A quantum Hall bilayer at total filling 4/5 of the n = 3 Landau level, with bare Coulomb repulsion

Spin-polarized electrons, half in each of two infinite planes, are confined to the n = 3 Landau level, at total filling ν = 4/5, with no tunnelling. Lengths are in magnetic lengths ℓ, and energies in e²/ℓ. The pair potential is v(r) = 1/r, with transform v̂(k) = 2π/k. The level's form factor is F = 1 − (3/2)x + (3/8)x² − (1/48)x³, with x = k². Between the layers it is v_o = v(√(r² + d²)), for separations d = 0.3, 0.6 and 2. We bound ε, the least interaction energy per particle less the uniform mean field, in this projected model.

Bounds are rounded outwards: lower ones and their terms down, and upper ones (the trial states' energies) up. Gaps and percentages come from the printed numbers.

A particle has on average aₘ ≥ 0 partners of relative angular momentum m in its own layer, and bₘ ≥ 0 in the other. The guiding centres Rⱼ have three nonnegative structure factors s = ⟨|Σⱼσⱼ exp(ik·Rⱼ)|²⟩/N, averaged over angles. In s₊, σ = 1 and the mean density's peak is removed; in s₋, σ = ±1 by layer; and in sₓ, σ flips the layer. With [f] = ∫s f exp(−x/2) dx, x = k² and Laguerre's Lₘ(x),

aₘ = 4/5 − 2(−1)ᵐ + ([Lₘ]₊ + [Lₘ]₋)/2, bₘ = 4/5 + ([Lₘ]₊ − [Lₘ]₋)/2, [Lₘ]ₓ = (−1)ᵐ(2 − bₘ).

The last relation holds because swapping a pair's labels is, by the statistics, swapping its positions. Likewise aₘ = 0 for even m. With U_± = F²(v̂ ± v̂_o)/(8π), ε = ε₀ + ([U₊]₊ + [U₋]₋)/2, where ε₀ = −½∫(U₊ + U₋) exp(−x/2) dx = −0.35984, rounded down. Since s ≥ 0, any W ≤ U has [W] ≤ [U], and any Y ≥ 0 has [Y] ≥ 0. A certificate is a W whose moment the constraints bound from below. Interval arithmetic proves each inequality for all x > 0.

d = 0.3.
W₊ = 0.02225L₀ + 0.0138L₂ − 0.00005L₃ + 0.01225L₄ + 0.00115L₅ + 0.02125L₆ + 0.00205L₇ = 0.0727 − 0.22405x + 0.46045x²/2 − 0.5572x³/6 + 0.4085x⁴/24 − 0.1717x⁵/120 + 0.0356x⁶/720 − 0.00205x⁷/5040 ≤ U₊
W₋ = 0.01495L₀ + 0.009L₂ + 0.00005L₃ + 0.00805L₄ + 0.00125L₅ + 0.01395L₆ + 0.00125L₇ = 0.0485 − 0.14905x + 0.30545x²/2 − 0.3675x³/6 + 0.2673x⁴/24 − 0.1112x⁵/120 + 0.0227x⁶/720 − 0.00125x⁷/5040 ≤ U₋
Y = 0.0004L₀ + 0.0001L₂ − 0.0001L₃ − 0.0001L₅ − 0.0001L₇ = 0.0002 + 0.0013x − 0.0033x²/2 + 0.0046x³/6 − 0.004x⁴/24 + 0.0022x⁵/120 − 0.0007x⁶/720 + 0.0001x⁷/5040 ≥ 0

x | 0.5 | 0.8 | 0.9 | 2.5 | 4.7 | 5.4 | 6.8 | 11.2
U₊ | 0.0744 | 0.0004 | 0.0017 | 0.1374 | 0.0009 | 0.0496 | 0.3529 | 0.3964
W₊ | 0.0076 | −0.0002 | 0.0002 | 0.0374 | 0.0001 | 0.0276 | 0.1990 | 0.2389
U₋ | 0.0079 | 0.0001 | 0.0002 | 0.0320 | 0.0003 | 0.0166 | 0.1314 | 0.1838
W₋ | 0.0052 | −0.0001 | 0.0002 | 0.0255 | −0.0007 | 0.0163 | 0.1287 | 0.1729
Y | 0.0005 | 0.0005 | 0.0005 | 0.0002 | 0.0007 | 0.0008 | 0.0012 | 0.0130

So [W₊]₊ + [W₋]₋ − [Y]ₓ = 0.218 − 0.1454ν + 0.0077b₀ + 0.0049b₂ + 0.0042b₄ + 0.0024a₅ + 0.0073b₆ + 0.0033a₇ + 0.0009b₇, and ε ≥ −0.35984 + 0.05084 = −0.30900.

d = 0.6.
W₊ = 0.02205L₀ + 0.0139L₂ + 0.0113L₄ + 0.0023L₅ + 0.02L₆ + 0.00225L₇ = 0.0718 − 0.22025x + 0.45195x²/2 − 0.54695x³/6 + 0.40155x⁴/24 − 0.16955x⁵/120 + 0.03575x⁶/720 − 0.00225x⁷/5040 ≤ U₊
W₋ = 0.02035L₀ + 0.0125L₂ + 0.0104L₄ + 0.0023L₅ + 0.0184L₆ + 0.00225L₇ = 0.0662 − 0.20425x + 0.42115x²/2 − 0.51135x³/6 + 0.37665x⁴/24 − 0.15995x⁵/120 + 0.03415x⁶/720 − 0.00225x⁷/5040 ≤ U₋
Y = 0.0001L₀ ≥ 0

x | 0.5 | 0.8 | 0.9 | 2.4 | 4.7 | 5.1 | 6.9 | 11.3
U₊ | 0.0681 | 0.0004 | 0.0016 | 0.1193 | 0.0007 | 0.0161 | 0.3164 | 0.2957
W₊ | 0.0078 | −0.00005 | 0.0003 | 0.0365 | 0.0005 | 0.0116 | 0.2169 | 0.2555
U₋ | 0.0142 | 0.0001 | 0.0004 | 0.0518 | 0.0004 | 0.0095 | 0.2080 | 0.2263
W₋ | 0.0070 | −0.0001 | 0.0003 | 0.0342 | −0.0008 | 0.0092 | 0.1973 | 0.2222
Y | 0.0001 | 0.0001 | 0.0001 | 0.0001 | 0.0001 | 0.0001 | 0.0001 | 0.0001

So [W₊]₊ + [W₋]₋ − [Y]ₓ = 0.2394 − 0.1436ν + 0.0018b₀ + 0.0014b₂ + 0.0009b₄ + 0.0046a₅ + 0.0016b₆ + 0.0045a₇, and ε ≥ −0.35984 + 0.06226 = −0.29758.

d = 2.
W₊ = 0.02265L₀ − 0.00005L₁ + 0.0143L₂ − 0.00005L₃ + 0.0111L₄ + 0.003L₅ + 0.02025L₆ + 0.0029L₇ = 0.0741 − 0.2296x + 0.4754x²/2 − 0.58085x³/6 + 0.43135x⁴/24 − 0.1854x⁵/120 + 0.04055x⁶/720 − 0.0029x⁷/5040 ≤ U₊
W₋ = 0.02285L₀ + 0.00005L₁ + 0.0144L₂ + 0.00005L₃ + 0.0112L₄ + 0.0031L₅ + 0.02035L₆ + 0.003L₇ = 0.075 − 0.2324x + 0.481x²/2 − 0.58785x³/6 + 0.43695x⁴/24 − 0.1882x⁵/120 + 0.04135x⁶/720 − 0.003x⁷/5040 ≤ U₋
Y = 0.0002L₀ − 0.0001L₁ + 0.0001L₂ − 0.0001L₃ + 0.0001L₄ − 0.0001L₅ + 0.0001L₆ − 0.0001L₇ = 0.0001 + 0.0004x − 0.0012x²/2 + 0.0022x³/6 − 0.0024x⁴/24 + 0.0016x⁵/120 − 0.0006x⁶/720 + 0.0001x⁷/5040 ≥ 0

x | 0.5 | 0.8 | 1.8 | 4.9 | 6.5 | 11.4 | 11.5 | 15
U₊ | 0.05115 | 0.00028 | 0.07323 | 0.00470 | 0.1858 | 0.2321 | 0.2031 | 3.572
W₊ | 0.00770 | −0.00015 | 0.02774 | 0.00413 | 0.1603 | 0.2229 | 0.1935 | 3.231
U₋ | 0.03114 | 0.00020 | 0.06386 | 0.00459 | 0.1836 | 0.2316 | 0.2026 | 3.569
W₋ | 0.00777 | −0.00020 | 0.02791 | 0.00391 | 0.1608 | 0.2179 | 0.1883 | 3.242
Y | 0.00019 | 0.00019 | 0.00019 | 0.00062 | 0.00112 | 0.01551 | 0.01604 | 0.06898

So [W₊]₊ + [W₋]₋ − [Y]ₓ = 0.2484 − 0.1482ν + 0.0061a₅ + 0.0059a₇, and ε ≥ −0.35984 + 0.06492 = −0.29492.

Upper bounds come from Hartree–Fock states. In a coherent one every electron is in the layers' even superposition, and in a staggered one each layer has its own shifted copy of the pattern.

State | d = 0.3 | d = 0.6 | d = 2
coherent uniform occupation | −0.2488 | −0.2307 | −0.1996
coherent stripes | −0.2833 (period 7) | −0.2643 (period 7.1) | −0.2293 (period 7.1)
coherent triangular Wigner crystal | −0.2830 (of holes) | −0.2643 (of holes) | −0.2298 (of holes)
coherent triangular crystal of 2-particle bubbles | −0.2880 (of holes) | −0.2686 (of holes) | −0.2327 (of holes)
coherent triangular crystal of 3-particle bubbles | −0.2816 (of holes) | −0.2626 (of holes) | −0.2283 (of holes)
coherent triangular crystal of 4-particle bubbles | −0.2704 (of holes) | −0.2521 (of holes) | −0.2202 (of holes)
staggered stripes | −0.2717 (period 13.3) | −0.2629 (period 7.7) | −0.2625 (period 7.2)
staggered triangular Wigner crystal | −0.2477 | −0.2455 | −0.2425
staggered square Wigner crystal | −0.2536 | −0.2486 | −0.2419
staggered square crystal of 2-particle bubbles | −0.2569 | −0.2549 | −0.2511

Optimized lower bounds follow, first from the pair constraints up to a given m, and last with one group of them left out.

Constraints | d = 0.3 | d = 0.6 | d = 2 | Time
s ≥ 0 alone | −0.3599 | −0.3599 | −0.3599 | –
m ≤ 1 | −0.3599 | −0.3599 | −0.3599 | 0.1 s
m ≤ 3 | −0.3599 | −0.3599 | −0.3599 | 0.1 s
m ≤ 5 | −0.3599 | −0.3599 | −0.3599 | 0.2 s
m ≤ 7 | −0.3075 | −0.2972 | −0.2937 | 0.4 s
m ≤ 11 | −0.3065 | −0.2967 | −0.2929 | 0.5 s
m ≤ 15 | −0.3063 | −0.2967 | −0.2928 | 0.7 s
m ≤ 19 | −0.3063 | −0.2966 | −0.2928 | 0.7 s
m ≤ 19 without the statistics' zeros | −0.3069 | −0.2967 | −0.2929 | –
m ≤ 18 without aₘ ≥ 0 | −0.3069 | −0.2991 | −0.2971 | –
m ≤ 19 without bₘ ≥ 0 | −0.3108 | −0.2979 | −0.2928 | –
m ≤ 19 without sₓ ≥ 0 | −0.3063 | −0.2967 | −0.2928 | –

With gaps relative to the best trial energy:
At d = 0.3, −0.3063 ≤ ε ≤ −0.2880 (6.4%).
At d = 0.6, −0.2966 ≤ ε ≤ −0.2686 (10%).
At d = 2, −0.2928 ≤ ε ≤ −0.2625 (12%).

The first amplitudes at the relaxations' optima are uncertified, and 0 means under 0.0005.

m | 0 | 1 | 2 | 3 | 4 | 5 | 6 | 7
pseudopotential Vₘ in a layer | 0.447 | 0.325 | 0.333 | 0.288 | 0.297 | 0.264 | 0.281 | 0.226
d = 0.3, Vₘ across | 0.405 | 0.320 | 0.309 | 0.282 | 0.275 | 0.257 | 0.249 | 0.221
d = 0.3, aₘ | 0 | 1.99 | 0 | 1.25 | 0 | 0 | 0 | 0
d = 0.3, bₘ | 0 | 1.16 | 0 | 2.09 | 0 | 2.74 | 0 | 1.29
d = 0.6, Vₘ across | 0.371 | 0.310 | 0.292 | 0.272 | 0.260 | 0.245 | 0.232 | 0.213
d = 0.6, aₘ | 0 | 1.97 | 0 | 0.97 | 0 | 0 | 0 | 0
d = 0.6, bₘ | 0 | 1.24 | 0 | 2.25 | 0 | 2.68 | 0 | 1.96
d = 2, Vₘ across | 0.266 | 0.246 | 0.231 | 0.219 | 0.208 | 0.198 | 0.188 | 0.179
d = 2, aₘ | 0 | 2.03 | 0 | 0.84 | 0 | 0 | 0 | 0
d = 2, bₘ | 0 | 1.47 | 0.15 | 1.09 | 0.81 | 2.98 | 0 | 1.39